Extinction rate of a population with infection, one-way infection, drift and erosion

Each site of an infinite chain is empty (0) or holds a particle (1). Strings of adjacent sites change as follows:
1 → 0 at rate 1
10 → 11 and 01 → 11 at rate 1.5 each
10 → 11 at rate 0.5
01 → 10 at rate 0.25
10 → 00 and 01 → 00 at rate 2 each
Bound the gap α above the empty state: the supremum of the rates at which the mean particle number decays exponentially from every finite start.

Bounds are rounded outwards (lower ones down, upper ones up). Percentages come from the printed bounds.

Let [w] count the occurrences of a pattern w, with * for any site, and let a prime denote the expected rate of change. Empty sites can be eliminated, as in [10] = [1] − [11]. Then
[1]′ = −1.5[1] + 0.5[11]
[11]′ = 3.5[1] − 9.75[11] + 3.75[1*1] + 0.5[111]
[1*1]′ = 3.75[11] − 10.5[1*1] + 0.5[111] + 3.75[1**1] + 0.25[1*11] + 0.25[11*1]

Lower bounds. These equations need not close. It is enough to find a combination F, at least a multiple of the particle number, with F′ ≤ −γF in every finite configuration; then α ≥ γ.
- F = [1] has F′ = −1.5[1] + 0.5[11]. On the configurations 1, 11, 101, 111, 1001, 1011, 1101, 1111, −F′/F is 1.50, 1.25, 1.50, 1.17, 1.50, 1.33, 1.33, 1.13. In general −F′ − F = 0.5[01] ≥ 0, so α ≥ 1.
- F = 20[1] + [11] has F′ = −26.5[1] + 0.25[11] + 3.75[1*1] + 0.5[111]. On the configurations 1, 11, 101, 111, 1001, 1011, 1101, 1111, −F′/F is 1.33, 1.29, 1.23, 1.21, 1.33, 1.24, 1.24, 1.17. In general −F′ − 1.04F = 0.16[1] + 1.79[01] + 3.75[001] + 4.25[011] ≥ 0, so α ≥ 1.04.
- F = 50[1] + 4[11] + [1*1] = 50[1] + 4[11] + [101] + [111] has F′ = −61[1] − 10.25[11] + 4.5[1*1] + 2.5[111] + 3.75[1**1] + 0.25[1*11] + 0.25[11*1]. On the configurations 1, 11, 101, 111, 1001, 1011, 1101, 1111, −F′/F is 1.22, 1.27, 1.16, 1.24, 1.18, 1.19, 1.19, 1.20. In general −F′ − 1.09F = 0.05[1] + 0.86[01] + 1.84[001] + 4.34[011] + 3.75[0001] + 4[0011] + 4.25[0111] + 4[1100] ≥ 0, so α ≥ 1.09.

Upper bounds. Ending the process once its particles span more than 3 sites only speeds the decay. The shapes 1, 11, 101, 111 then have the generator G = [[−8.5,3.5,0,0], [6,−9.75,0.25,3.5], [10,0.25,−17.5,3.5], [0,6,1,−10.75]]. The vector f = (35, 56, 36, 47) has −Gf = (101.5, 162.5, 101.5, 133.25) ≤ 2.91f, so α ≤ 2.91. Widths 2, 4, 6, 9, 12 with f optimized give 4.50, 2.14, 1.52, 1.277, 1.226 (the last in 4 s).

An F with F′ ≥ −γF likewise gives α ≤ γ. Linear programs over the patterns up to each length, verified in integers, give:
length | α ≥ | α ≤ | seconds
1 | 1.00 | 1.50 | 0.2
2 | 1.05 | 1.294 | 0.2
3 | 1.10 | 1.240 | 0.2
4 | 1.144 | 1.223 | 0.2
5 | 1.170 | 1.217 | 0.3
6 | 1.187 | 1.2141 | 0.5
8 | 1.2043 | 1.2132 | 9

So 1.2043 ≤ α ≤ 1.2132, a width of 0.73% of the upper bound. Counts of single sites reach 82% of the upper bound.